Choosing operators to bound an observable: 6 electrons in 6 orbitals of BS⁺ at 2.15 Å

BS⁺, with its nuclei 2.15 Å apart along z. We keep 6 electrons in 6 atom-centred combinations of RHF/cc-pVDZ orbitals, and freeze the other 14. They are 1 = s(B), 2 = p(S→B), 3 = px(S), 4 = py(S), 5 = px(B), 6 = py(B).

Let a_p and b_p remove an up and a down electron from orbital p, and E_pq = a_p†a_q + b_p†b_q. Then H = Σ h_pq E_pq + ½ Σ (pq|rs) (E_pq E_rs − δ_qr E_ps) is defined by these rounded integrals, with h_pq = h_qp and (pq|rs) = (qp|rs) = (rs|pq). Any others are set to zero. That can drop small repulsion integrals, apart from their mean field, which we add to h. With that and the rounding, this H is only a model of the active space. Energies are in millihartree.
h11 = −2366, h22 = −2454, h33 = −2401, h44 = −2401, h55 = −2042, h66 = −2042, h12 = −129, h35 = −47, h46 = −47
(11|11) = 517, (11|22) = 263, (11|33) = 242, (11|44) = 242, (11|55) = 481, (11|66) = 481, (22|22) = 510, (22|33) = 443, (22|44) = 443, (22|55) = 236, (22|66) = 236, (33|33) = 486, (33|44) = 432, (33|55) = 225, (33|66) = 221, (44|44) = 486, (44|55) = 221, (44|66) = 225, (55|55) = 489, (55|66) = 438, (66|66) = 489
(12|12) = 6, (15|15) = 101, (16|16) = 101, (23|23) = 29, (24|24) = 29, (34|34) = 27, (35|35) = 2, (46|46) = 2, (56|56) = 25
(11|12) = 17, (11|35) = −2, (11|46) = −2, (22|12) = −13, (33|12) = −12, (44|12) = −12, (55|12) = 14, (55|35) = −4, (55|46) = −3, (66|12) = 14, (66|35) = −3, (66|46) = −4
(12|35) = 2, (12|46) = 2, (15|23) = 8, (15|25) = 4, (16|24) = 8, (16|26) = 4, (23|25) = 2, (24|26) = 2, (34|56) = 2

E₀ is the lowest energy of this finite-basis H for 6 electrons with total spin 0. ⟨H⟩ is linear in the moments γ_pq = ⟨E_pq⟩ and Γ(pq|rs) = ⟨E_pq E_rs⟩ − δ_qr γ_ps, the spin-free one- and two-electron reduced density matrices (RDMs). As H is real, we can take the state to be real, with γ_pq = γ_qp and Γ(pq|rs) = Γ(rs|pq) = Γ(qp|sr). Minimizing ⟨H⟩ over all values of the moments that meet a chosen set of necessary conditions is a semidefinite program, and gives a lower bound (the variational 2-RDM method, or bootstrap).

Our operators are the excitations E_pq, the triplet excitations M_pq = √6 b_p†a_q, the singlet pairs S_pq = b_q a_p + b_p a_q, the triplet pairs T_pq = √6 a_q a_p, the hole pairs S† and T†, and c_p = √2 a_p and c†. The square roots only clear fractions. Averaging a state over all directions of its spin leaves γ and Γ unchanged, so we always do so, for trial states too. Then γ and Γ determine the averages of our operators' products. Normal ordering gives
⟨E_pq†E_rs⟩ = δ_pr γ_qs + Γ(qp|rs)
⟨M_pq†M_rs⟩ = 3δ_pr γ_qs − Γ(qp|rs) − 2Γ(qs|rp)
⟨S_pq†S_rs⟩ = Γ(pr|qs) + Γ(ps|qr)
⟨T_pq†T_rs⟩ = Γ(pr|qs) − Γ(ps|qr)
For holes, add 2δ_pq w_rs + 2δ_rs w_pq − δ_ps w_rq − δ_rq w_ps to each Γ(pq|rs), where w = δ − γ.

The N-representability conditions that we impose are:
- Sum rules, two for the number of electrons and one for the total spin: Σ γ_pp = 6, Σ_r Γ(pq|rr) = 5γ_pq and Σ_r Γ(pr|rq) = −γ_pq.
- Box bounds: 0 ≤ γ_pp ≤ 2, 0 ≤ Γ(pp|qq) ≤ 4, and any other γ is within ±1 and Γ within ±2.
- ⟨A†A⟩ ≥ 0 for each single operator A above.
- The square O†O has ⟨O†O⟩ ≥ 0 for every real combination O of the operators in a chosen basis, so that their moment matrix ⟨A†B⟩ is positive semidefinite. It has a block for each type of operator, and the constant 1 counts as type E. Complete blocks give the P (S, T), Q (S†, T†) and G (E, M) conditions.

This H is small enough to diagonalize, so we do that first. To make a trial state, we take the main kets of the exact lowest state, and optimize and round their amplitudes. This trial state, which we don't normalize, gives an upper bound. In its kets, pq creates the singlet pair a_p†b_q† + a_q†b_p†, and pp creates a_p†b_p†.
ψ = 50|11 33 44⟩ + 27|11 33 46⟩ + 27|11 35 44⟩ + 23|12 33 46⟩ + 23|12 35 44⟩ + 19|12 33 44⟩ + 9|22 33 46⟩ + 9|22 35 44⟩ + 8|12 35 46⟩ − 7|33 44 55⟩ − 7|33 44 66⟩ − 6|11 22 33⟩ − 6|11 22 44⟩ + 6|11 35 46⟩ + 6|12 33 66⟩ + 6|12 44 55⟩ + 6|22 35 46⟩ + 5|15 23 44⟩ + 5|16 24 33⟩ + 5|22 33 44⟩ + 5|22 33 66⟩ + 5|22 44 55⟩ + 4|11 33 66⟩ + 4|11 44 55⟩ − 4|33 46 55⟩ − 4|35 44 66⟩ − 3|11 22 35⟩ − 3|11 22 46⟩ + 2|13 26 45⟩ + 2|14 25 36⟩ + |12 35 66⟩ + |12 46 55⟩
Its energy is U ≈ −9506.197. The orbitals hold 1.43, 0.56, 1.58, 1.58, 0.42 and 0.42 electrons, each rounded separately. By the gap we mean U minus the lower bound, and by a gain or loss a rise or fall of the lower bound. We also solve with complete blocks beforehand, and use that bound and E₀ to judge our progress and decide when to stop.

We want to bound X = −0.25Γ(11|33) − 0.5Γ(13|31) in the lowest state with this number and spin. It is the correlation of the spins in orbitals 1 and 3, ⟨s_1·s_3⟩, and is −0.04 in ψ. That lowest state has ⟨H⟩ ≤ U, so we add that to the conditions, and find the least and the greatest X that they allow. We start from 36 operators, add 10 by a greedy search for the energy's bound, and drop 4 that add little to it. That gives this basis:
Block E: 1, E11, E21, E55, E66
Block M: all but M33 and M44
Block S: S11, S55, S66

We first find the interval that complete blocks allow, so that we can stop if ours gets nearly as narrow. At each step we look for single operators or groups of up to three that would rule out the solution at either end, and shortlist them by cheap estimates that use ψ. We try each candidate by solving for both ends again, and keep the one that narrows the interval most per operator. Those that we show or work through are picked afterwards: the winner, the best for each end and for the energy, and a sample that favours the better ones. We give each with the lowest eigenvalue that its block would have at each end's solution, and with what it would gain for the energy's own lower bound. The ends are rounded outwards, and their rises and falls follow from the rounded ends. Choices are made before rounding, and ties or very near ties are broken arbitrarily. Gains, losses and computed bounds follow from the rounded gaps, so a very small gain or loss shows as zero. Moments, matrix entries, weights and other diagnostics are each rounded from unrounded values, so they can disagree in the last digits, or show as zero when small. Numbers are computed in floating point unless they are called proved. Proved bounds are also rounded outwards, and the proof rounds U up. By the minimizer we mean the optimal moments, taken near their analytic centre if they aren't unique.

Step 1. Now −0.704 ≤ X ≤ 0.250, and the gap is 136.8. We try 23 candidates, and show 8.
The solution with the least X has Γ(13|31) = 0.94 (−1.08 in ψ; coefficient 0 in ⟨H⟩). For A = M11, B = M33 and C = M35,
⟨A†A⟩ = 3γ11 − 3Γ(11|11) = 2.47
⟨A†B⟩ = −Γ(11|33) − 2Γ(13|31) = −2.81, ⟨B†B⟩ = 3γ33 − 3Γ(33|33) = 2.59
⟨A†C⟩ = −Γ(11|35) − 2Γ(13|51) = 0.57, ⟨B†C⟩ = 3γ35 − 3Γ(33|35) = 0.51, ⟨C†C⟩ = 3γ55 − 2Γ(33|55) − Γ(35|53) = 1.08
So O = A + B − 0.6C has ⟨O†O⟩ = −1.5, against 1.8 in ψ.
add | eigenvalue at the least X | at the greatest | rise of the least X | fall of the greatest | gain for the energy
E12 | −0.072 | −0.021 | 0.002 | 0.000 | 22.2
E35 | −0.79 | −0.17 | 0.006 | 0.000 | 5.8
E44 | −0.33 | −0.011 | 0.005 | 0.000 | 0.0
M33 | −0.89 | −1.7 | 0.035 | 0.014 | 0.5
M44 | −1.1 | −1.3 | 0.035 | 0.014 | 0.5
S13, S15 | −0.00045 | −0.43 | 0.000 | 0.000 | 0.8
T13, T25 | −2.1 | 0.23 | 0.019 | 0.000 | 0.4
T14†, T26† | 0.16 | −0.83 | 0.000 | 0.000 | 0.0
We keep M33, which flips the spin in px(S).

Step 2. Now −0.669 ≤ X ≤ 0.236, and the gap is 136.3. We try 21 candidates, and show 8.
The solution with the least X has Γ(11|11) = 0.056 (0.99 in ψ), γ11 = 1.018, γ12 = 0.48, γ22 = 1.15, Γ(11|12) = 0.306, Γ(12|12) = 0.32 and Γ(12|21) = 0.09. For O = E11 − 0.3 E12 + 0.2 E21 − 0.9,
⟨O†O⟩ = [γ11 + Γ(11|11)] + 0.09[γ22 + Γ(12|21)] + 0.04[γ11 + Γ(12|21)] + 0.81 − 0.6[γ12 + Γ(11|12)] + 0.4Γ(11|12) − 1.8γ11 − 0.12Γ(12|12) + 0.18γ12 = 2.040 (diagonal) − 2.134 (cross terms) = −0.094, against 0.33 in ψ.
add | at the least | at the greatest | rise | fall | energy
E12 | −0.056 | −0.021 | 0.030 | 0.012 | 21.9
E33, E35, E44 | −0.30 | −0.36 | 0.023 | 0.006 | 6.6
E33, E44 | −0.24 | −0.21 | 0.021 | 0.003 | 0.5
E35 | −0.10 | −0.029 | 0.002 | 0.002 | 6.2
E53 | −0.021 | −0.019 | 0.003 | 0.002 | 3.8
S33 | −0.54 | −0.41 | 0.010 | 0.003 | 3.6
S11†, S22† | −0.48 | −0.33 | 0.012 | 0.004 | 0.0
S33†, S44† | −0.53 | −0.24 | 0.005 | 0.001 | 0.6
We keep E12, which moves an electron from p(S→B) to s(B).

Step 3. Now −0.639 ≤ X ≤ 0.224, and the gap is 114.4. We try 20 candidates, and show 8.
The solution with the least X has Γ(11|11) = 0.16 (0.99 in ψ), γ11 = 1.07 (1.43 in ψ), Γ(44|44) = 0.76 (1.20 in ψ), γ44 = 1.38 and Γ(11|44) = 1.84. For O = E11 − 0.8 E44,
⟨O†O⟩ = [γ11 + Γ(11|11)] + 0.64[γ44 + Γ(44|44)] − 1.6Γ(11|44) = 1.23 + 1.37 − 2.94 = −0.34, against 0.47 in ψ.
add | at the least | at the greatest | rise | fall | energy
E22 | −0.20 | −0.048 | 0.008 | 0.002 | 1.4
E44 | −0.32 | −0.051 | 0.014 | 0.000 | 0.2
E33 | −0.083 | −0.079 | 0.013 | 0.001 | 0.2
E64 | −0.17 | −0.044 | 0.003 | 0.002 | 2.4
S12 | −0.077 | −0.10 | 0.002 | 0.003 | 8.9
S22 | −0.030 | −0.070 | 0.000 | 0.000 | 0.7
S33 | −0.51 | −0.39 | 0.008 | 0.004 | 2.3
S44 | −0.012 | −0.24 | 0.000 | 0.003 | 2.3
We keep E44, which counts the electrons in py(S).

Step 4. Now −0.625 ≤ X ≤ 0.224, and the gap is 114.2. We try 19 candidates, and show 10.
The solution with the least X has Γ(33|33) = 0 (1.20 in ψ), Γ(35|35) = 0.29 and Γ(55|55) = 0.11. For O = S33 − 0.8 S55,
⟨O†O⟩ = 2Γ(33|33) + 1.28Γ(55|55) − 3.2Γ(35|35) = 0.00 + 0.14 − 0.93 = −0.79, against 2.1 in ψ.
add | at the least | at the greatest | rise | fall | energy
E22 | −0.093 | −0.10 | 0.009 | 0.003 | 1.2
E64 | −0.20 | −0.27 | 0.004 | 0.005 | 2.4
S12 | −0.060 | −0.10 | 0.003 | 0.004 | 8.7
S22 | −0.083 | −0.070 | 0.002 | 0.001 | 0.8
S33 | −0.58 | −0.39 | 0.013 | 0.005 | 2.6
S44 | −0.054 | −0.24 | 0.001 | 0.003 | 2.6
S11†, S22† | −0.13 | −0.31 | 0.002 | 0.004 | 0.0
S22†, S33†, S44† | −0.89 | −0.60 | 0.023 | 0.010 | 5.5
S22†, S44† | −0.42 | −0.51 | 0.005 | 0.008 | 0.9
T13†, T23† | −0.23 | 0.56 | 0.006 | 0.000 | 0.0
We keep S33, which takes a singlet pair from px(S).

Step 5. Now −0.612 ≤ X ≤ 0.219, and the gap is 111.6. We try 19 candidates, and show 7.
The solution with the greatest X has Γ(16|16) = −0.28 (−0.10 in ψ; coefficient 101 in ⟨H⟩, counting every term with this moment), Γ(11|11) = 0.48 (0.99 in ψ), Γ(46|66) = 0.20 (0.08 in ψ; coefficient −8 in ⟨H⟩), Γ(14|16) = 0.00, Γ(44|66) = 0.61, Γ(46|64) = 0.01 and Γ(66|66) = 0.18. For O = S66 + 0.5 S11 − 0.5 S46,
⟨O†O⟩ = 2Γ(66|66) + 0.5Γ(11|11) + 0.25[Γ(44|66) + Γ(46|64)] + 2Γ(16|16) − 2Γ(46|66) − Γ(14|16) = 0.36 + 0.24 + 0.16 − 0.56 − 0.40 + 0.00 = −0.20, against 0.37 in ψ.
add | at the least | at the greatest | rise | fall | energy
E35 | −0.25 | −0.094 | 0.002 | 0.001 | 1.8
E46 | −0.23 | −0.28 | 0.006 | 0.002 | 3.0
S12 | −0.090 | −0.10 | 0.004 | 0.002 | 8.5
S46 | −0.10 | −0.16 | 0.001 | 0.002 | 2.8
S22†, S44† | −0.49 | −0.54 | 0.007 | 0.007 | 0.8
S22†, S44†, S46† | −0.50 | −0.67 | 0.008 | 0.011 | 2.7
T13†, T25† | −1.0 | 0.56 | 0.018 | 0.000 | 1.7
We keep T13† and T25†.

Step 6. Now −0.594 ≤ X ≤ 0.219, and the gap is 109.9. We try 21 candidates, and show 9.
The solution with the greatest X has Γ(35|55) = 0.26 (0.08 in ψ; coefficient −8 in ⟨H⟩), Γ(15|15) = −0.25 (−0.10 in ψ; coefficient 101 in ⟨H⟩), Γ(11|11) = 0.48 (0.99 in ψ), Γ(13|15) = 0.08, Γ(33|55) = 0.58, Γ(35|53) = 0.55 and Γ(55|55) = 0.15. For O = S55 + 0.5 S11 − 0.5 S35,
⟨O†O⟩ = 2Γ(55|55) + 0.5Γ(11|11) + 0.25[Γ(33|55) + Γ(35|53)] + 2Γ(15|15) − 2Γ(35|55) − Γ(13|15) = 0.30 + 0.24 + 0.28 − 0.50 − 0.52 − 0.08 = −0.28, against 0.37 in ψ.
add | at the least | at the greatest | rise | fall | energy
E15, E23, E25 | −0.26 | 0 | 0.011 | 0.000 | 4.4
S12 | −0.053 | −0.10 | 0.003 | 0.002 | 8.5
S35 | −0.23 | −0.28 | 0.009 | 0.002 | 0.9
S11†, S22† | −0.093 | −0.32 | 0.001 | 0.003 | 0.0
S22†, S44† | −0.33 | −0.54 | 0.006 | 0.007 | 0.2
S22†, S44†, S46† | −0.37 | −0.67 | 0.008 | 0.011 | 1.9
T15† | −0.15 | 0.29 | 0.002 | 0.000 | 0.2
T23† | −0.25 | 0.43 | 0.008 | 0.000 | 0.2
T34†, T45† | 0 | −0.47 | 0.000 | 0.001 | 0.0
We keep S35, which takes a singlet pair from px(S) and px(B).

Step 7. Now −0.585 ≤ X ≤ 0.217, and the gap is 109.0. We try 20 candidates, and show 9.
The solution with the greatest X has Γ(16|16) = −0.30 (−0.10 in ψ; coefficient 101 in ⟨H⟩), Γ(11|11) = 0.49 (0.99 in ψ), Γ(46|66) = 0.19 (0.08 in ψ; coefficient −8 in ⟨H⟩), Γ(14|16) = 0.04, Γ(44|66) = 0.64, Γ(46|64) = 0.01 and Γ(66|66) = 0.20. For O = S66 + 0.6 S11 − 0.5 S46,
⟨O†O⟩ = 2Γ(66|66) + 0.72Γ(11|11) + 0.25[Γ(44|66) + Γ(46|64)] + 2.4Γ(16|16) − 2Γ(46|66) − 1.2Γ(14|16) = 0.40 + 0.35 + 0.16 − 0.72 − 0.38 − 0.05 = −0.24, against 0.54 in ψ.
add | at the least | at the greatest | rise | fall | energy
E16, E24, E61 | −0.40 | −0.16 | 0.029 | 0.001 | 14.0
E35 | −0.0041 | −0.11 | 0.000 | 0.002 | 2.7
E46 | −0.23 | −0.33 | 0.006 | 0.003 | 2.5
S12 | −0.033 | −0.10 | 0.002 | 0.003 | 7.9
S46 | −0.11 | −0.19 | 0.002 | 0.003 | 3.5
S13†, S15† | 0.22 | −0.23 | 0.000 | 0.012 | 0.3
S22†, S44† | −0.31 | −0.54 | 0.005 | 0.008 | 0.3
T14†, T26† | −0.26 | −0.47 | 0.001 | 0.004 | 1.5
T23† | −0.23 | −0.072 | 0.007 | 0.000 | 0.3
We keep E16, E24 and E61.

Step 8. Now −0.556 ≤ X ≤ 0.216, and the gap is 95.0. We try 25 candidates, and show 10.
The solution with the greatest X has Γ(46|64) = −0.11 (0.35 in ψ; coefficient 2 in ⟨H⟩) and Γ(44|55) = 1.25 (0.74 in ψ). For A = E46, B = E44 and C = E55,
⟨A†A⟩ = γ66 + Γ(46|64) = 0.47
⟨A†B⟩ = γ46 + Γ(44|46) = 1.20, ⟨B†B⟩ = γ44 + Γ(44|44) = 2.09
⟨A†C⟩ = Γ(46|55) = 0.42, ⟨B†C⟩ = Γ(44|55) = 1.25, ⟨C†C⟩ = γ55 + Γ(55|55) = 0.91
So O = A − 0.8B + 0.4C has ⟨O†O⟩ = −0.43, against 0.30 in ψ.
add | at the least | at the greatest | rise | fall | energy
E22 | −0.078 | −0.058 | 0.001 | 0.002 | 0.7
E41 | −0.14 | −0.012 | 0.002 | 0.001 | 1.8
E46 | −0.11 | −0.36 | 0.007 | 0.005 | 4.6
E64 | −0.091 | −0.23 | 0.005 | 0.005 | 5.2
S12 | −0.028 | −0.11 | 0.001 | 0.003 | 6.2
S44 | −0.13 | −0.28 | 0.003 | 0.004 | 1.5
S11†, S33† | −0.039 | 0.0067 | 0.002 | 0.000 | 0.7
S13†, S15† | 0.10 | −0.23 | 0.000 | 0.013 | 1.1
S22†, S33†, S44† | −0.82 | −0.60 | 0.025 | 0.009 | 4.4
S22†, S44†, S46† | −0.45 | −0.63 | 0.008 | 0.012 | 0.9
We keep E46, which moves an electron from py(B) to py(S).

Step 9. Now −0.549 ≤ X ≤ 0.211, and the gap is 90.4. We try 22 candidates, and show 10.
The solution with the greatest X has Γ(44|55) = 1.37 (0.74 in ψ) and Γ(46|55) = 0.65 (0.23 in ψ; coefficient −6 in ⟨H⟩). For A = E55, B = E66, C = E44 and D = E64,
⟨A†A⟩ = γ55 + Γ(55|55) = 0.97
⟨A†B⟩ = Γ(55|66) = 0.14, ⟨B†B⟩ = γ66 + Γ(66|66) = 0.71
⟨A†C⟩ = Γ(44|55) = 1.37, ⟨B†C⟩ = Γ(44|66) = 0.50, ⟨C†C⟩ = γ44 + Γ(44|44) = 2.18
⟨A†D⟩ = Γ(46|55) = 0.65, ⟨B†D⟩ = γ46 + Γ(46|66) = 0.79, ⟨C†D⟩ = Γ(44|46) = 0.40, ⟨D†D⟩ = γ44 + Γ(46|64) = 1.45
So O = A + 0.7B − 0.6C − 0.6D has ⟨O†O⟩ = −0.40, against 0.80 in ψ.
add | at the least | at the greatest | rise | fall | energy
E22 | −0.10 | −0.078 | 0.002 | 0.002 | 0.7
E26 | −0.12 | −0.057 | 0.004 | 0.000 | 0.3
E41 | −0.19 | −0.0080 | 0.003 | 0.001 | 2.6
E62 | −0.00046 | −0.027 | 0.000 | 0.001 | 1.0
E64 | −0.087 | −0.28 | 0.030 | 0.015 | 12.5
S22 | −0.27 | −0.13 | 0.009 | 0.001 | 4.5
S11†, S33† | −0.038 | −0.075 | 0.002 | 0.001 | 0.3
S22†, S33†, S44† | −0.95 | −0.63 | 0.037 | 0.012 | 6.5
S22†, S44† | −0.43 | −0.51 | 0.009 | 0.009 | 0.3
T15† | −0.19 | 0.11 | 0.006 | 0.000 | 0.6
We keep E64, which moves an electron from py(S) to py(B).

Step 10. Now −0.519 ≤ X ≤ 0.196, and the gap is 77.9. We try 22 candidates, and show 10.
The solution with the least X has Γ(13|31) = 0.48 (−1.08 in ψ; coefficient 0 in ⟨H⟩) and Γ(11|33) = 1.12 (2.33 in ψ). For A = T13† and B = T15†,
⟨A†A⟩ = 6 − 3γ11 − 3γ33 + Γ(11|33) − Γ(13|31) = 0.28
⟨A†B⟩ = −3γ35 + Γ(11|35) − Γ(13|51) = −0.96, ⟨B†B⟩ = 6 − 3γ11 − 3γ55 + Γ(11|55) − Γ(15|51) = 1.91
So O = A + 0.5B has ⟨O†O⟩ = −0.20, against 0.12 in ψ.
add | at the least | at the greatest | rise | fall | energy
E14 | −0.0049 | −0.010 | 0.000 | 0.000 | 0.0
E26 | −0.16 | −0.072 | 0.009 | 0.001 | 1.7
E41 | −0.10 | −0.0022 | 0.002 | 0.000 | 2.1
E42 | −0.23 | −0.37 | 0.006 | 0.013 | 1.7
S12 | −0.052 | −0.11 | 0.002 | 0.004 | 5.6
S12, S22, S44 | −0.87 | −0.63 | 0.035 | 0.016 | 10.3
S22†, S33†, S44† | −1.1 | −0.65 | 0.050 | 0.016 | 7.4
S33†, S35† | −0.30 | −0.20 | 0.014 | 0.001 | 0.0
T15† | −0.21 | 0.23 | 0.006 | 0.000 | 0.6
T23† | −0.17 | 0.0036 | 0.005 | 0.000 | 0.2
We keep S22†, S33† and S44†.

Step 11. Now −0.469 ≤ X ≤ 0.180, and the gap is 70.5. We try 24 candidates, and show 9.
The solution with the greatest X has Γ(16|24) = −0.19 (0.04 in ψ; coefficient 16 in ⟨H⟩), Γ(24|42) = −0.79 (−0.47 in ψ; coefficient 29 in ⟨H⟩), γ11 = 1.28, γ22 = 0.79, γ66 = 0.48, Γ(16|16) = −0.27, Γ(16|42) = −0.18 and Γ(16|61) = −0.32. For O = E42 + 0.8 E16 + 0.3 E61,
⟨O†O⟩ = [γ22 + Γ(24|42)] + 0.64[γ66 + Γ(16|61)] + 0.09[γ11 + Γ(16|61)] + 1.6Γ(16|24) + 0.6Γ(16|42) + 0.48Γ(16|16) = 0.00 + 0.10 + 0.09 − 0.30 − 0.11 − 0.13 = −0.35, against 0.10 in ψ.
add | at the least | at the greatest | rise | fall | energy
E13, E31, E51 | 0 | −0.30 | 0.000 | 0.011 | 0.4
E35 | −0.21 | −0.14 | 0.004 | 0.003 | 2.2
E42 | −0.19 | −0.26 | 0.005 | 0.007 | 1.5
S12 | −0.088 | −0.061 | 0.004 | 0.003 | 5.1
S22 | −0.067 | −0.17 | 0.001 | 0.002 | 2.0
S12† | −0.10 | −0.089 | 0.003 | 0.002 | 3.4
S35† | −0.29 | −0.19 | 0.014 | 0.004 | 0.6
S55† | −0.058 | −0.074 | 0.001 | 0.001 | 0.3
T23† | −0.12 | −0.056 | 0.004 | 0.000 | 0.6
We keep S35†, which puts a singlet pair into px(S) and px(B).

We have added 16 operators. We stop here to keep the program small. A greedy search for the energy's bound, in which we allow larger groups, would have added E12, E15, E16, E23, E24, E25, E26, E31, E35, E41, E46, E51, E53, E61, E64 and S12 instead.
basis | least X | greatest X | energy's gap
chosen for X | −0.46 | 0.18 | 69.9
chosen for the energy | −0.58 | 0.22 | 43.7
complete | −0.27 | 0.08 | 20.78

For a proof, we bound H + fX from below with our basis, where 1/|f| is about the multiplier of the energy condition at each end. The certificates, rounded to rational numbers and verified in exact arithmetic, prove that in every state with this number and spin:
⟨H⟩ + 340X ≥ −9661, so ⟨H⟩ ≤ −9506 gives X ≥ −0.46.
⟨H⟩ − 650X ≥ −9621, so ⟨H⟩ ≤ −9506 gives X ≤ 0.18.
So we have proved −0.46 ≤ X ≤ 0.18 in the lowest state of this H with this number and spin. The exact state from our earlier diagonalization has X ≈ −0.05.